Ground-state bootstrap of a double well coupled to a harmonic mode

On the whole of ℝ², with ħ = 1, H = ½(p_x² + p_y²) + V and
  V = 0.25(x² − 1)² + 3(y − x²/2)².
Bound the ground energy E₀ on both sides.

Bounds, including derived ones, are rounded outwards (lower ones down, upper ones up). Widths, growth factors and percentages come from the printed numbers, and keep two significant digits.

Expanded, V = x⁴ − 3x²y − 0.5x² + 3y² + 0.25. The ground state is invariant under x → −x. The partial derivatives of V are
  V_x = 4x³ − 6xy − x
  V_y = −3x² + 6y
Stationarity, ⟨[H, O]⟩ = 0, gives
  O = xp_x: ⟨p_x²⟩ = 4⟨x⁴⟩ − 6⟨x²y⟩ − ⟨x²⟩
  O = yp_y: ⟨p_y²⟩ = −3⟨x²y⟩ + 6⟨y²⟩
  O = p_y: −3⟨x²⟩ + 6⟨y⟩ = 0
So E₀ = ⟨ε⟩, with ε = 3x⁴ − 7.5x²y − x² + 6y² + 0.25.

Every state has ⟨O†O⟩ ≥ 0, and the ground state also has ⟨O†[H, O]⟩ ≥ 0, as O cannot lower its energy. For O = ∂_x + W, with a polynomial W, these are ⟨P⟩ ≥ 0 and ⟨N⟩ ≥ 0, where
  P = xV_x + W² − W_x, N = ½V_xx − 2WV_x + 0.5|∇W|², and likewise in the other variables.

From below:
  O = ∂_x + 0.4x: P₁ = 4x⁴ − 6x²y − 0.84x² − 0.4
  O = ∂_y + 2.4y − 1.2x²: P₂ = 1.44x⁴ − 8.76x²y + 11.76y² − 2.4
  ε − 0.5P₁ − 0.5P₂ = 0.28x⁴ − 0.12x²y − 0.58x² + 0.12y² + 1.65
This equals 1.3 + vᵀGv, where the positive pivots of G's Gaussian elimination show that it is a sum of squares:
  v = (y, x², 1), G = [0.12, −0.06, 0; −0.06, 0.28, −0.29; 0, −0.29, 0.35], pivots ≈ 0.12, 0.25, 0.014
Hence E₀ ≥ 1.3.

From above:
  O = ∂_x + 4.3x: N₃ = −34.4x⁴ + 51.6x²y + 14.6x² − 3y + 8.745
  O = ∂_y + 2.4y + 0.1x²: N₄ = 0.6x⁴ + 13.2x²y + 0.02x² − 28.8y² + 5.88
  −ε − 0.094N₃ − 0.21N₄ − 0.03V_y = 0.1076x⁴ − 0.1224x²y − 0.2866x² + 0.048y² + 0.102y − 2.30683
This equals −2.6 + vᵀGv:
  v = (y, x², 1), G = [0.048, −0.0612, 0.051; −0.0612, 0.1076, −0.1433; 0.051, −0.1433, 0.29317], pivots ≈ 0.048, 0.030, 0.032
Hence E₀ ≤ 2.6.

Give weight 1 to x and weight 2 to y and each momentum. Both conditions, for all O up to a total weight, and stationarity, for products of two such O, form a semidefinite program in the moments. Its least and greatest ⟨H⟩ bound E₀, and its duals are checked exactly. The width between the bounds is relative to the zero-point energy, E₀ − min V ≈ 1.79.

constraints | free moments | lower | upper | width | seconds
⟨V⟩ with position moments only | 5 | 0 | none | — | 0.01
weight 2, without ⟨O†[H, O]⟩ ≥ 0 | 4 | 1.33 | none | — | 0.02
weight 2 (6 operators) | 4 | 1.33 | 2.53 | 0.67 | 0.04
weight 3 (10 operators) | 8 | 1.7883 | 1.892 | 0.058 | 0.05
weight 4 (20 operators) | 13 | 1.79418 | 1.79465 | 2.6×10⁻⁴ | 0.1
weight 5 (30 operators) | 22 | 1.7943221 | 1.7943359 | 7.7×10⁻⁶ | 0.2
weight 6 (50 operators) | 29 | 1.79432634 | 1.79432640 | 3.4×10⁻⁸ | 0.8

Trial states give E₀ ≤ 1.894 (Hartree product) and E₀ ≤ 1.79432637 (44 oscillator states a variable). The bootstrap's upper bound passes the first at weight 3.

With constraints left out at weight 4, each bound's distance from the opposite end of the best interval, [1.79432634, 1.79432637], grows by the factor in brackets:

restriction | lower | upper
⟨O†O⟩ only without momenta | 1.17 (×4300) | 1.837 (×130)
⟨O†[H, O]⟩ ≥ 0 only to weight 3, stationarity kept | 1.7912 (×21) | 1.891 (×300)
⟨O†O⟩ only to weight 3 | 1.7916 (×19) | 1.8007 (×20)
no O of weight 4 acts on x | 1.7887 (×38) | 1.876 (×250)
no O of weight 4 acts on y | 1.7928 (×10) | 1.815 (×64)

The same constraints bound other means. The further columns are uncertified.

mean of | certified at weight 4 | a loose optimum at weight 2, without ⟨O†[H, O]⟩ ≥ 0 | Hartree product state
y | [0.24895, 0.24957] | 0.59 | 0.20
x² | [0.4979, 0.4992] | 1.18 | 0.40
y² | [0.30302, 0.30319] | 0.55 | 0.24
x²y² | [0.23181, 0.23250] | not fixed | 0.096
x⁴ | [0.62536, 0.62634] | 1.39 | 0.39
p_x² | [0.68182, 0.68283] | 0.21 | 0.69

The variance of y is at least 0.24, so the dipole sum rule makes its polarizability at least 4 × 0.24² ≥ 0.230. A Gaussian with variances 0.34 and 0.2, centred at (0, 0.17), gives E₀ ≤ 1.933, above the best upper bound by 7.7% of the zero-point energy. The harmonic approximation min V + ½Σω, with min V ≈ 0 and ω ≈ 0.96, 3.62, gives 2.29, which is provably too high.